Quantum Max Cut on a graph with 7 vertices and 14 edges

On 7 qubits, hᵢⱼ = (1 − SWAPᵢⱼ)/2 projects on a singlet. Bound the top eigenvalue λ of Σ hᵢⱼ over the 14 edges 1–2, 1–4, 1–7, 2–3, 2–4, 2–7, 3–4, 3–5, 3–6, 4–5, 4–7, 5–6, 5–7, 6–7.

Bounds are rounded outwards (lower ones down, upper ones up). Percentages come from the printed bounds, and the share of λ that the matching achieves is rounded down.

Any state's score bounds λ from below. A maximum cut, {1,3,5,7} | {2,4,6}, misses 1–7, 2–4, 3–5, 5–7, and scores 10/2 as a product state. Singlets on the matching 1–7, 3–6, 4–5 leave 1/4 on the other edges, and score 3 + 11/4 = 5.75.

From above, a star of d edges has Σh ≤ (d+1)/2, so the positive parts of 2⟨h⟩ − 1 form a fractional matching. Its dual, yᵢ + yⱼ ≥ 1 with y = 1/2 on every vertex, gives λ ≤ (14 + 3.5)/2 = 8.75.

Squares of Hermitian operators are nonnegative, and expand by h² = h and {hᵢⱼ, hᵢₖ} = (hᵢⱼ + hᵢₖ − hⱼₖ)/2.
  (5 − 3(h₁₂ + h₁₄ + h₁₇))² = 25 − 12(h₁₂ + h₁₄ + h₁₇) − 4.5(h₂₄ + h₂₇ + h₄₇), weight 3
  (5 − 3(h₁₂ + h₂₇) − 2(h₂₃ + h₂₄))² = 25 − 10.5(h₁₂ + h₂₇) − 8(h₂₃ + h₂₄) − 3(h₁₃ + h₁₄ + h₃₇ + h₄₇) − 4.5h₁₇ − 2h₃₄, weight 6
  (4 − 2(h₂₃ + h₃₅ + h₃₆) − h₃₄)² = 16 − 7(h₂₃ + h₃₅ + h₃₆) − 4h₃₄ − (h₂₄ + h₄₅ + h₄₆) − 2(h₂₅ + h₂₆ + h₅₆), weight 21
  (8 − 4(h₁₄ + h₄₅ + h₄₇) − 3h₂₄ − 2h₃₄)² = 64 − 22(h₁₄ + h₄₅ + h₄₇) − 18h₂₄ − 13h₃₄ − 6(h₁₂ + h₂₅ + h₂₇) − 4(h₁₃ + h₃₅ + h₃₇) − 8(h₁₅ + h₁₇ + h₅₇) − 3h₂₃, weight 7
  (5 − 3(h₃₆ + h₆₇) − 2h₅₆)² = 25 − 13.5(h₃₆ + h₆₇) − 10h₅₆ − 3(h₃₅ + h₅₇) − 4.5h₃₇, weight 5
  (5 − 2(h₁₇ + h₂₇ + h₄₇ + h₅₇ + h₆₇))² = 25 − 8(h₁₇ + h₂₇ + h₄₇ + h₅₇ + h₆₇) − 2(h₁₂ + h₁₄ + h₁₅ + h₁₆ + h₂₄ + h₂₅ + h₂₆ + h₄₅ + h₄₆ + h₅₆), weight 4
  (3 − 2(h₁₂ + h₁₇ + h₂₇))² = 9 − 6(h₁₂ + h₁₇ + h₂₇), weight 11
  (3 − 2(h₃₄ + h₃₅ + h₄₅))² = 9 − 6(h₃₄ + h₃₅ + h₄₅), weight 5
  (3 − 2(h₅₆ + h₅₇ + h₆₇))² = 9 − 6(h₅₆ + h₅₇ + h₆₇), weight 19
The weighted sum is ≥ 0, with constant 3×25 + 6×25 + 21×16 + 7×64 + 5×25 + 4×25 + 11×9 + 5×9 + 19×9 = 1549. Dropping non-edges, each coefficient of −h should reach 216:
  1–2: 3×12 + 6×10.5 + 7×6 + 4×2 + 11×6 = 215, short by 1
  1–4: 3×12 + 6×3 + 7×22 + 4×2 = 216
  1–7: 3×12 + 6×4.5 + 7×8 + 4×8 + 11×6 = 217
  2–3: 6×8 + 21×7 + 7×3 = 216
  2–4: 3×4.5 + 6×8 + 21×1 + 7×18 + 4×2 = 216.5
  2–7: 3×4.5 + 6×10.5 + 7×6 + 4×8 + 11×6 = 216.5
  3–4: 6×2 + 21×4 + 7×13 + 5×6 = 217
  3–5: 21×7 + 7×4 + 5×3 + 5×6 = 220
  3–6: 21×7 + 5×13.5 = 214.5, short by 1.5
  4–5: 21×1 + 7×22 + 4×2 + 5×6 = 213, short by 3
  4–7: 3×4.5 + 6×3 + 7×22 + 4×8 = 217.5
  5–6: 21×2 + 5×10 + 4×2 + 19×6 = 214, short by 2
  5–7: 7×8 + 5×3 + 4×8 + 19×6 = 217
  6–7: 5×13.5 + 4×8 + 19×6 = 213.5, short by 2.5
Since h ≤ 1, λ ≤ (1549 + 10)/216 < 7.2176.

Diagonalization certifies 6.68968 ≤ λ ≤ 6.68969. Measured from the lower end, the stars are 31% off and these squares 7.9%. At level k of a hierarchy, a semidefinite program finds the best sum of squares of degree-k polynomials in Paulis or swaps:
  Pauli level 1 (21 moments): λ ≤ 8.6110, 29% off
  swap level 1 (126 moments): λ ≤ 6.8099, 1.8% off
  Pauli level 2 (126 moments): λ ≤ 6.7656, 1.1% off
  swap level 2 (231 moments, 1 s): λ ≤ 6.68969, <0.001% off

Uncertified ⟨h⟩ at swap level 1 (in brackets, the top eigenstate): 0.45 (0.25) on 1–2, 0.68 (0.74) on 1–4, 0.33 (0.33) on 1–7, 0.74 (0.72) on 2–3, 0.24 (0.29) on 2–4, 0.60 (0.68) on 2–7, 0.35 (0.33) on 3–4, 0.36 (0.36) on 3–5, 0.66 (0.71) on 3–6, 0.68 (0.66) on 4–5, 0.29 (0.27) on 4–7, 0.35 (0.23) on 5–6, 0.44 (0.43) on 5–7, 0.66 (0.70) on 6–7. The relaxation puts 7.699 on the 21 pairs within {1…7}, where a total spin ≥ 1/2 allows (7 − 1)(7 + 3)/8 = 7.5. That constraint alone gives 6.7416, closing 57% of the gap.

Total spin 7/2 scores 0. For each lower total spin S, the top eigenvalue, and its bound from swap level 1 with ⟨hS²⟩ = S(S+1)⟨h⟩ imposed:
  S = 5/2, irrep [6,1], dimension 7 − 1 = 6: x/2 ≈ 3.309, where x² − 11x + 29 = 0; bound 3.310
  S = 3/2, irrep [5,2], dimension 21 − 7 = 14: 5.582; bound 5.588
  S = 1/2, irrep [4,3], dimension 35 − 21 = 14: 6.690; bound 6.724
Only S = 1/2 has a bound reaching λ.

By the printed squares alone, the matching achieves 5.75/7.2176 ≥ 79.6% of λ.